Effective mass along ∇x from the ground state's density, in an orthorhombic lattice with space group Pcca

In the infinite continuum, H = −∇² + (∇²√ρ)/√ρ has ground state √ρ, where

ρ = 1 − 0.2 C₁ − 0.7 C₂ + 0.35 C₃
C₁ = cos y
C₂ = cos x sin y sin z
C₃ = sin x cos y sin 2z

The coordinates are the phases of the reciprocal basis vectors, in which ∇² = ∂x² + 1.5∂y² + 0.5∂z². For small k along ∇x the lowest band is φ|k|². Bound φ = m/m*, which is also a mean-field condensate's superfluid fraction at this density.

Bounds are rounded outwards (lower ones down, upper ones up). Percentages come from the printed numbers.

For periodic u, the state √ρ exp(iκ(x + u)) has energy κ²J, where J = ⟨ρ|∇(x + u)|²⟩ is a mean over the cell. The best u is exact to order κ², so φ = min J. Subdividing the cell proves 0.27 ≤ ρ ≤ 1.73, so φ ≥ 0.27. By Cauchy–Schwarz, any conserved current also gives a lower bound. A uniform one gives φ ≥ 1/⟨1/ρ⟩ ≥ 0.88, and straight streamlines (Leggett) the mean of each line's harmonic mean, φ ≥ 0.91. At fixed x, ρ averages to 1, so no u(x) improves on φ ≤ 1.

Any u has a residual r = ∇·ρ∇(x + u), and correcting it would lower J by exactly ⟨r (−∇·ρ∇)⁻¹ r⟩. Replacing ρ there by its extremes puts the minimum between J − R/0.27 and J − R/1.73, where R = ⟨r (−∇²)⁻¹ r⟩. These 15 waves are needed, with −∇²f = tf:

wave | t | mean square
f₁ = sin x sin y sin z | 3 | 1/8
f₂ = cos x cos y sin 2z | 4.5 | 1/8
f₃ = cos x sin 2z | 3 | 1/4
f₄ = sin 2x | 4 | 1/2
f₅ = sin 2x cos 2z | 6 | 1/4
f₆ = sin 2y cos z | 6.5 | 1/4
f₇ = sin x sin 2y sin z | 7.5 | 1/8
f₈ = cos x cos 2y sin 2z | 9 | 1/8
f₉ = sin 2x cos 2y | 10 | 1/4
f₁₀ = cos 2x sin 2y cos z | 10.5 | 1/8
f₁₁ = sin 2y cos 3z | 10.5 | 1/4
f₁₂ = sin 2x cos 2y cos 2z | 12 | 1/8
f₁₃ = sin 2x cos 4z | 12 | 1/4
f₁₄ = cos 2x sin 2y cos 3z | 14.5 | 1/8
f₁₅ = sin 2x cos 2y cos 4z | 18 | 1/8

∇x·∇C₁ = 0, ∇x·∇C₂ = −f₁ and ∇x·∇C₃ = f₂. So u = 0 has r = 0.7 f₁ + 0.35 f₂ and R = 0.7²×(1/8)/3 + 0.35²×(1/8)/4.5 ≈ 0.02382, giving 0.911 ≤ φ ≤ 0.987. Next vary u in f₁ and f₂.

−∇·(C₁∇f₁) = (9/4) f₇
−∇·(C₂∇f₁) = (1/4) f₄ − (3/8) f₅ − (5/8) f₉ + (3/4) f₁₂
−∇·(C₃∇f₁) = (5/16) f₆ − (9/16) f₁₀ − (9/16) f₁₁ + (13/16) f₁₄
−∇·(C₁∇f₂) = (3/2) f₃ + 3 f₈
−∇·(C₂∇f₂) = (1/2) f₆ + (3/4) f₁₀ − (3/4) f₁₁ − f₁₄
−∇·(C₃∇f₂) = (1/4) f₄ + (5/8) f₉ − (3/4) f₁₃ − (9/8) f₁₅

With coefficients c₁ and c₂, J = 1 − 0.175 c₁ − 0.0875 c₂ + 0.375 c₁² + 0.5625 c₂². Near its minimum, u = 0.23 f₁ + 0.08 f₂ has J ≈ 0.97619 and
r = 0.01 f₁ − 0.01 f₂ + 0.024 f₃ + 0.03325 f₄ − 0.060375 f₅ + 0.00284375 f₆ + 0.1035 f₇ + 0.048 f₈ − 0.118125 f₉ + 0.08728125 f₁₀ + 0.00328125 f₁₁ + 0.12075 f₁₂ + 0.021 f₁₃ − 0.12140625 f₁₄ + 0.0315 f₁₅.
Then R ≈ 0.00129 (its largest parts being 27% from f₉, 14% from f₇ and 12% from f₁₂), so 0.9714 ≤ φ ≤ 0.9755. The best u has the symmetry of ∇x·∇ρ, and all such waves up to a cutoff give:

symmetrized waves in u | J ≤ | φ ≥ | φ ≤ | width/(1 − φ) | time
5 with t ≤ 4.5 | 0.9760 | 0.9717 | 0.9754 | 15% | 0.8 ms
11 with t ≤ 7 | 0.9759 | 0.9721 | 0.9753 | 13% | 0.8 ms
25 with t ≤ 12 | 0.97490 | 0.97410 | 0.97478 | 2.7% | 0.9 ms
56 with t ≤ 20.5 | 0.97470 | 0.97452 | 0.97468 | 0.63% | 1 ms
126 with t ≤ 35.5 | 0.974642 | 0.974629 | 0.974640 | 0.043% | 3 ms
280 with t ≤ 60 | 0.97463747 | 0.97463664 | 0.97463735 | 0.0028% | 7 ms

So 1.02602265 ≤ m*/m ≤ 1.02602341. Second order in ρ − 1 gives 1 − 0.02382, which is provably too high, by about 6.1% of 1 − φ. Along ∇y, φ lies in [0.9400, 0.9401], so that direction is heavier. Along ∇z, φ lies in [0.9820, 0.9821], so that direction is lighter.

Changing the modulation gives:

ρ | second order | certified φ
1 − 0.1 C₁ − 0.35 C₂ + 0.175 C₃ | 0.9940 | [0.9939, 0.9940]
1 − 0.7 C₂ + 0.35 C₃ | 0.9762 | [0.9749, 0.9750]
1 − 0.2 C₁ + 0.35 C₃ | 0.9966 | [0.9964, 0.9965]
1 − 0.2 C₁ − 0.7 C₂ | 0.9796 | [0.9784, 0.9785]